12 + 8 unequal charges on the sphere S² with the logarithmic repulsion −ln r

20 classical particles lie on the unit sphere in ℝ³: 12 of kind A with charge q = 1 and 8 of kind B with charge q = 3. A pair at chord distance r has the energy qq′ times −ln r. Enclose the lowest total energy E₀.

Bounds are rounded outwards (lower ones down, upper ones up). Unless stated otherwise, gaps come from the printed bounds.

With t = x·y = 1 − r²/2, two unit charges have f(t) = −½ ln(2 − 2t). The zonal polynomials of S² are P₁ = t, P₂ = (3t² − 1)/2, P₃ = (5t³ − 3t)/2, P₄ = (35t⁴ − 30t² + 3)/8, … By the addition theorem, Σ_ij z_i z_j P_k(t_ij) ≥ 0 for any weights z.

First take z = q. Then any h = Σ c_k P_k ≤ f with c₁, c₂, … ≥ 0 gives E₀ ≥ [1296c₀ − 84h(1)]/2, as Σq = 36 and Σq² = 84. That is the Delsarte–Yudin problem for M = 108/7 ≈ 15.429 equal particles. If their low multipoles vanished, a particle's partners would have Σ t^j = M⟨t^j⟩ − 1, with the uniform average ⟨t^j⟩, that is −1, 4.1429, −1, 2.0857, −1, 1.2041, … The best h of degree m touches f at the nodes t of their Gauss or Radau rule, with weights w, and proves 42 Σ w f. The table uses the unrounded t and w.
m | t (w) | f(t) | lower bound
1 | −0.069 (14.43) | −0.3801 | −230.4
2 | −1 (3.55), 0.234 (10.88) | −0.6931, −0.2133 | −200.8
3 | −0.619 (6.97), 0.444 (7.46) | −0.5875, −0.05294 | −188.52
4 | −1 (1.48), −0.380 (6.98), 0.526 (5.97) | −0.6931, −0.5077, 0.02651 | −185.36
5 | −0.829 (3.29), −1/5 (5.95), 0.563 (5.19) | −0.6486, −0.4377, 0.06698 | −184.45

A single h touches f at the same t for all pairs, whatever their charges. Instead give pairs of the kinds a and b their own h_ab = c_ab + Σ G_k[a, b] P_k ≤ f. If the matrices G_k are positive semidefinite, each multipole term T_k = ½ Σ_ij q_i q_j G_k[a_i, a_j] P_k(t_ij) is nonnegative, and E is a constant plus Σ_pairs qq′(f − h_ab) + Σ T_k. A certificate of degree 4, checked in interval arithmetic, is
h_AA = −0.23015 + 0.6707 P₁ + 0.2936 P₂ + 0.1465 P₃ + 0.0606 P₄
h_AB = −0.23366 + 0.6439 P₁ + 0.2593 P₂ + 0.1077 P₃ + 0.0328 P₄
h_BB = −0.24157 + 0.6182 P₁ + 0.2291 P₂ + 0.0803 P₃ + 0.0178 P₄
The G_k pass an exact positivity test, with determinants 2.0×10⁻⁵, 2.7×10⁻⁵, 0.00016, 2.8×10⁻⁶. The constant is qq′c_ab for each pair, less ½q² Σ_k G_k[a, a] for each particle:
E₀ ≥ 66 × (−0.23015) + 288 × (−0.23366) + 252 × (−0.24157) − 6 × 1.1714 − 36 × 0.9454 = −184.42242.

Semidefinite programs give the best certificates. The middle columns are the dual optimum's nearest shell with at least 0.05 partners, as t (partners), and are uncertified.
degree | A around A | A around B | B around B | lower bound | seconds
1 | 0.011 (11) | −0.049 (12) | −0.113 (7) | −230.1 | 0.04
2 | 0.346 (9.09) | 0.261 (8.59) | 0.168 (5.49) | −200.4 | 0.07
4 | 0.692 (5.78) | 0.557 (3.94) | 0.41 (3.67) | −184.41 | 0.1
5 | 0.766 (4.09) | 0.597 (3.64) | 0.42 (3.41) | −183.090 | 0.1
7 | 0.802 (2.58) | 0.623 (4) | 0.409 (3.07) | −182.645 | 0.2
12 | 0.806 (2.16) | 0.64 (3.91) | 0.436 (2.54) | −182.4439 | 0.5
20 | 0.806 (2.1) | 0.64 (3.96) | 0.436 (2.5) | −182.4435 | 0.98

The best of 800 numerical descents (point group Cs) has its nearest pairs in these ranges (up to four in a row).
pairs | t (partners) | energy of all such pairs
A around A | 0.84 to 0.77 (2.5), 0.45 (0.33), 0.37 to 0.31 (1.33), 0.19 to 0.14 (0.67) | −13.7665
A around B | 0.67 to 0.6 (3.5), 0.24 to 0.02 (2.75), −0.11 to −0.2 (0.75), −0.33 to −0.49 (2.38) | −82.1321
B around B | 0.48 to 0.41 (2.75), −0.1 to −0.22 (1.75), −0.57 to −0.65 (2), −0.93 to −0.95 (0.5) | −86.4980
So −182.4435 ≤ E₀ ≤ −182.3966. Relative to the correlation energy (the 65.35 saved over random positions), the gap is 3.1% with a single h of degree 5, and with matrices 73% at degree 1, 28% at 2, 3.1% at 4, 1.1% at 5, 0.38% at 7, 0.072% at 12 and 0.072% at 20.

From unrounded values, the last gap comes from f − h on AB pairs (18%), T₁₀ (11%), T₅ (10%), f − h on AA pairs (9%) and other terms, each no larger (52% in all). In the degree-20 certificate, the top eigenvectors of G₁, G₂, …, times the charges, weight a B 2.83, 2.5, 2.02, 1.43, 0.75, 0.02, −0.71 times as much as an A, against the charge ratio 3.